Vibrational levels v = 0 to 7 of ³⁹K¹⁸O

The ²Π state of ³⁹K¹⁸O, not rotating and with electron spin ignored, is modelled in cm⁻¹ on the whole line by

H = −1.972 d²/dx² + V, V = 17720y² − 800y³ + 1100y⁴ − 400y⁵, y = 1 − e⁻ˣ < 1.

Here x = 1.2(r − 2.365) for a bond length r in Å, and the reduced mass 12.312 u gives the kinetic coefficient K = 1.972. V was fitted to CCSD(T)/def2-TZVPP energies from 2.05 to 2.87 Å (rms error 3 cm⁻¹ about its unrounded minimum) and made to keep a single well outside that range; the rounded numbers define H.

Enclose the eigenvalues E₀ < … < E₇. Could a single Morse curve have these 8 levels? All claims are about this model, not about experiment.

Bounds, including derived ones and any figure marked "at least", are rounded outwards (lower ones down, upper ones up). Unless stated otherwise, widths and differences come from the printed numbers.

A lower bound on E₇ from a trial function needs one on E₈ first. The Morse curve M = 17600(y − 0.0008)² − 2 lies under V, since V − M ≈ 1.989 + 28.16y + 120y² − 800y³ + 1100y⁴ − 400y⁵ is never negative for y ≤ 1 (Sturm's theorem). Its levels, 372.2993(v + ½) − 1.972(v + ½)² − 2, are lower bounds by the min–max principle: E₀ ≥ 183.6, E₁ ≥ 552.0, E₂ ≥ 916.4, E₃ ≥ 1276.8, E₄ ≥ 1633.4, E₅ ≥ 1985.9, E₆ ≥ 2334.6, E₇ ≥ 2679.3 and E₈ ≥ 3020.0.

As trial functions take φ_v = exp(−(94.4 − v)x − 95.1e⁻ˣ) L_v^(188.8 − 2v)(190.2e⁻ˣ), with L a Laguerre polynomial. They are the eigenfunctions of a Morse curve close to 17835(y − 0.0021)², and their mean energies ε and variances σ² are rational. Kato's inequalities, ε − σ²/(β − ε) ≤ E_v ≤ ε + σ²/(ε − α) for E_(v−1) ≤ α < ε < β ≤ E_(v+1), pass each level's best bound so far to its neighbour. Going down, the first step is 2695.0855 − 133.04/(3020.0 − 2695.0855) for E₇. Going up from E₀ ≤ 186.561, the first step is 556.5243 + 46.541/369.9633 for E₁.

v | ε | σ² | lower | upper
0 | 186.5600 | 20.79 | 186.503 | 186.561
1 | 556.5243 | 46.541 | 556.397 | 556.651
2 | 922.6330 | 50.616 | 922.493 | 922.772
3 | 1284.8785 | 44.499 | 1284.754 | 1285.002
4 | 1643.2536 | 39.285 | 1643.142 | 1643.364
5 | 1997.7510 | 45.626 | 1997.620 | 1997.880
6 | 2348.3639 | 73.676 | 2348.151 | 2348.575
7 | 2695.0855 | 133.04 | 2694.676 | 2695.470

Lehmann's method uses all functions at once: if (H − λ)(H − 3020.0) is negative on a j-dimensional space, at least j levels lie between λ and 3020.0, and as at most 8 lie below that, E_(8−j) > λ. Take exp(−(87.4 + k)x − 95.1e⁻ˣ) for k = 0, …, N − 1, which span φ₀ to φ₇ at N = 8. With Ritz values from above, the widths for some of the levels, in parts per million of the fundamental (370.0 cm⁻¹), are as follows. The first row is the table above, and the others are taken before rounding. Only the first row's time includes optimizing the exponents.

functions | E₀ | E₁ | E₃ | E₅ | E₆ | E₇ | time
one each | 160 | 690 | 670 | 700 | 1100 | 2100 | 700 ms
N = 8 | <0.001 | 0.0066 | 3.0 | 91 | 220 | 930 | 8 ms
N = 12 | <0.001 | <0.001 | <0.001 | 0.0042 | 0.038 | 0.15 | 10 ms
N = 16 | <0.001 | <0.001 | <0.001 | <0.001 | <0.001 | <0.001 | 20 ms

For v = 2, 3 and 4, ε is provably below E_v (by up to 0.014), so the mean alone would have been a false upper bound. The best of these enclosures for ³⁹K¹⁸O, rounded outwards, are:

v | E_v | E_v − 2E_(v−1) + E_(v−2)
0 | [186.50622, 186.50623] | –
1 | [556.50816, 556.50817] | –
2 | [922.63934, 922.63935] | [−3.87078, −3.87074]
3 | [1284.89224, 1284.89225] | [−3.87830, −3.87826]
4 | [1643.25961, 1643.25962] | [−3.88555, −3.88551]
5 | [1997.73449, 1997.73450] | [−3.89251, −3.89247]
6 | [2348.31020, 2348.31021] | [−3.89919, −3.89915]
7 | [2694.98031, 2694.98032] | [−3.90562, −3.90558]

A Morse spectrum has equal second differences, so these levels are not one. Extrapolating it from the lowest three gives 21E₂ − 35E₁ + 15E₀ for v = 7. That lies in [2695.23349, 2695.23420], and is too high by at least 0.25 cm⁻¹.

Gaps and ratios use the printed bounds unless stated. Intermediate decimals and uncertified values are each rounded from full precision.